Squares of differential operators for a quartic dispersion

(a) On the line, with p = −i d/dx, let H = p⁴ + px²p + (1/2)p² + 6x². Enclose E₀, the infimum of ⟨H⟩.
(b) As in (a), with H = p⁴ + px²p + p² + 6x².
(c) As in (a), with H = p⁴ + px²p + 4p² + 6x².

Bounds are rounded outwards (lower ones down, upper ones up). Gaps and percentages come from the rounded numbers as printed.

(a) H is real, so take ψ real. Products are reduced by parts: ∫fψψ′ = −½∫f′ψ², ∫fψ′ψ″ = −½∫f′ψ′² and ∫fψψ″ = ∫(½f″ψ² − fψ′²).

The squares
  ‖ψ″ + ψ‖² = ⟨p⁴ − 2p² + 1⟩
  ‖xψ′‖² = ⟨px²p⟩
  (5/2)‖ψ′ + (38/25)xψ‖² = ⟨(5/2)p² + (722/125)x² − 19/5⟩
  (28/125)‖xψ‖² = ⟨(28/125)x²⟩
add up to ⟨H − 14/5⟩, so E₀ ≥ 14/5 = 2.8.

Mixing xψ′ into the squares does better:
  ‖ψ″ + xψ′ + ψ‖² = ⟨p⁴ + px²p − 3p²⟩
  (7/2)‖ψ′ + (9/7)xψ‖² = ⟨(7/2)p² + (81/14)x² − 9/2⟩
  (3/14)‖xψ‖² = ⟨(3/14)x²⟩
These add up to ⟨H − 9/2⟩, so E₀ ≥ 9/2 = 4.5.

The state e^(−5x²/8) has ⟨p⁴⟩ = 75/64, ⟨px²p⟩ = 3/4, ⟨p²⟩ = 5/8 and ⟨x²⟩ = 2/5, so E₀ ≤ 75/64 + 3/4 + 5/16 + 12/5 = 1483/320 < 4.635.

So 4.500 ≤ E₀ ≤ 4.635, a gap of 3.3% of the height above the least value of H's Weyl symbol (4.13). Numerically (uncertified) E₀ ≈ 4.6251. On the same scale the lower bounds 2.800 and 4.500 miss it by 44% and 3.0%, and the upper by 0.24%.

(b) The squares
  ‖ψ″ + (2/3)ψ‖² = ⟨p⁴ − (4/3)p² + 4/9⟩
  ‖xψ′‖² = ⟨px²p⟩
  (7/3)‖ψ′ + (11/7)xψ‖² = ⟨(7/3)p² + (121/21)x² − 11/3⟩
  (5/21)‖xψ‖² = ⟨(5/21)x²⟩
add up to ⟨H − 29/9⟩, so E₀ ≥ 29/9 > 3.222.

Mixing xψ′ into the squares does better:
  ‖ψ″ + xψ′ + (7/6)ψ‖² = ⟨p⁴ + px²p − (10/3)p² + 7/36⟩
  (13/3)‖ψ′ + (15/13)xψ‖² = ⟨(13/3)p² + (75/13)x² − 5⟩
  (3/13)‖xψ‖² = ⟨(3/13)x²⟩
These add up to ⟨H − 173/36⟩, so E₀ ≥ 173/36 > 4.805.

The state e^(−5x²/8) has ⟨p⁴⟩ = 75/64, ⟨px²p⟩ = 3/4, ⟨p²⟩ = 5/8 and ⟨x²⟩ = 2/5, so E₀ ≤ 75/64 + 3/4 + 5/8 + 12/5 = 1583/320 < 4.947.

So 4.805 ≤ E₀ ≤ 4.947, a gap of 3.2% of the height above the least value of H's Weyl symbol (4.42). Numerically (uncertified) E₀ ≈ 4.9228. On the same scale the lower bounds 3.222 and 4.805 miss it by 38% and 2.7%, and the upper by 0.55%.

(c) The squares
  ‖ψ″ + (1/2)ψ‖² = ⟨p⁴ − p² + 1/4⟩
  ‖xψ′‖² = ⟨px²p⟩
  5‖ψ′ + (16/15)xψ‖² = ⟨5p² + (256/45)x² − 16/3⟩
  (14/45)‖xψ‖² = ⟨(14/45)x²⟩
add up to ⟨H − 61/12⟩, so E₀ ≥ 61/12 > 5.083.

Mixing xψ′ into the squares does better:
  ‖ψ″ + xψ′ + ψ‖² = ⟨p⁴ + px²p − 3p²⟩
  7‖ψ′ + (19/21)xψ‖² = ⟨7p² + (361/63)x² − 19/3⟩
  (17/63)‖xψ‖² = ⟨(17/63)x²⟩
These add up to ⟨H − 19/3⟩, so E₀ ≥ 19/3 > 6.333.

The state e^(−x²/2) has ⟨p⁴⟩ = 3/4, ⟨px²p⟩ = 3/4, ⟨p²⟩ = 1/2 and ⟨x²⟩ = 1/2, so E₀ ≤ 3/4 + 3/4 + 2 + 3 = 13/2 = 6.5.

So 6.333 ≤ E₀ ≤ 6.500, a gap of 2.8% of the height above the least value of H's Weyl symbol (5.98). Numerically (uncertified) E₀ ≈ 6.4839. On the same scale the lower bounds 5.083 and 6.333 miss it by 23% and 2.5%, and the upper by 0.27%.